The Ising ferromagnet in a field on the hyperkagome lattice, from its Lee–Yang zeros

The infinite hyperkagome lattice has sites A to F in each cell (r₁,r₂,r₃). The bonds are A–B(1,0,0), A–C, A–D, A–F(0,0,−1), B–C, B–E, B–F(−1,0,−1), C–D, C–E, D–E(0,−1,0), D–F, E–F(0,1,0) and their translates, where a bare letter means cell 0. Relative to all spins up, each bond of unlike spins has weight u = e^(−2βJ) = 1/2, and each down spin z = e^(−2βh) = 2/3. Bound p = lim (ln Z)/N per site.

Bounds, including that on the zeros' angle, are rounded outwards (lower ones down, upper ones up). Gaps come from the printed numbers.

By Lee and Yang all zeros lie at z = e^(iθ), so p is the mean of g(x) = ½ ln(1/9 + (2/3)x) over x = 2 − 2cos θ in [0, 4], and g's derivatives alternate in sign. The cluster expansion p = Σ bₖzᵏ gives cₖ = ⟨cos kθ⟩ = −k bₖ, and then ⟨x⟩ = 2 − 2c₁, ⟨x²⟩ = 6 − 8c₁ + 2c₂, and so on.

A cell has six sites of coordination 4, twelve bonds, four triangles and no four-rings. Expanding the density of down spins on Weitz's tree of self-avoiding walks gives:
b₁ = u⁴, so c₁ = −1/16
b₂ = 2u⁶ − (5/2)u⁸, so c₂ = −11/256
b₃ = (2/3)u⁶ + 4u⁸ − 14u¹⁰ + (29/3)u¹², so c₃ = −181/4096
b₄ = 4u⁸ + 2u¹⁰ − 55u¹² + 94u¹⁴ − (181/4)u¹⁶, so c₄ ≈ −0.03679
b₅ = u⁸ + 16u¹⁰ − 44u¹² − 138u¹⁴ + 567u¹⁶ − 638u¹⁸ + (1181/5)u²⁰, so c₅ ≈ −0.03405
b₆ = 10u¹⁰ + 37u¹² − 332u¹⁴ + 96u¹⁶ + (7102/3)u¹⁸ − 5253u²⁰ + 4398u²² − (2647/2)u²⁴, so c₆ ≈ −0.02994
The next cₖ are about −0.0273, −0.0245, −0.0224, −0.0203, −0.0186.

For k = 0, 1, …, the moments mₖ = ⟨xᵏ⟩ begin 1, 17/8, 821/128, 43925/2048, 2465045/32768, then about 271.247. The means of (4 − x)xᵏ begin 15/8, 267/128, 8619/2048, 346155/32768, then about 29.6619. These means, and the rules and series below, use the unrounded cₖ.

A Gauss, Radau or Lobatto rule replaces the spectrum by a few weighted nodes with the same moments up to order K, fixing none, one or both ends of x's range as nodes. The others are the roots of a polynomial that is orthogonal under the weight which vanishes at those ends. The rule integrates a Hermite interpolant of g, whose remainder has one sign, so rules with a node at 0 give lower bounds and the others upper bounds.
K = 1: Lobatto gives (15/32) g(0) + (17/32) g(4) ≈ −0.515 + 0.271, so p ≥ −0.244.
   Gauss gives g(17/8), so p ≤ 0.212.
K = 2: Radau gives (243/821) g(0) + (578/821) g(821/272) ≈ −0.3252 + 0.2651, so p ≥ −0.061.
   Radau gives (50/77) g(89/80) + (27/77) g(4) ≈ −0.0517 + 0.1791, so p ≤ 0.128.
K = 3: Lobatto gives 0.210277 g(0) + 0.521525 g(2.01756) + 0.2682 g(4) ≈ −0.23101 + 0.09799 + 0.13700, so p ≥ 0.003.
   Gauss, from the roots of 288x² − 1186x + 673, gives 0.4761 g(0.6796) + 0.5239 g(3.438) ≈ −0.136 + 0.230, so p ≤ 0.094.
K = 4: Radau, from the roots of 21536x² − 108210x + 109255, gives 0.15964 g(0) + 0.4140 g(1.399) + 0.4264 g(3.625) ≈ −0.1754 + 0.0089 + 0.1977, so p ≥ 0.031.
   Radau, from the roots of 5728x² − 17846x + 6997, gives 0.3722 g(0.4600) + 0.4145 g(2.656) + (646/3029) g(4) ≈ −0.162 + 0.131 + 0.109, so p ≤ 0.078.
K = 5: Lobatto, from the roots of 223904x² − 901786x + 685487, gives 0.1264 g(0) + 0.3425 g(1.017) + 0.3515 g(3.011) + 0.1796 g(4) ≈ −0.139 − 0.041 + 0.132 + 0.092, so p ≥ 0.044.
   Gauss, from the roots of 10336x³ − 63222x² + 98919x − 26377, gives 0.3033 g(0.3341) + 0.3429 g(2.042) + 0.3538 g(3.741) ≈ −0.1664 + 0.0663 + 0.1694, so p ≤ 0.070.

Gaps are relative to the last row's midpoint, p ≈ 0.0592, and K = 9 is skipped.
K | p ≥ | p ≤ | gap/p
6 | 0.050 | 0.065 | 25%
7 | 0.0544 | 0.0626 | 14%
8 | 0.0564 | 0.0612 | 8.1%
10 | 0.0582 | 0.0600 | 3.0%
11 | 0.0586 | 0.0597 | 1.9%
These rules and 11 exact moments took 1 s. Up to K = 2 the lower rules don't beat the trivial p ≥ 0. The cluster expansion begins 1/24 + 11/1152 + 181/41472 + 2411/1327104 ≈ 0.05740. Over a range of z, until the bounds grow wide, K = 8 gives:
z | p ≥ | p ≤
1/10 | 0.006480 | 0.006481
1/4 | 0.017241 | 0.017243
1/2 | 0.03916 | 0.03955
2/3 | 0.0564 | 0.0612
3/4 | 0.063 | 0.077

The magnetization is M = ⟨(5/9)/(1/9 + (2/3)x)⟩. That function's derivatives have the opposite signs, so the K = 11 rules swap sides and give 0.805 ≤ M ≤ 0.830. The lowest node of the upper rule for p, x = 0.101, proves that zeros come within 0.320 radians of z = 1.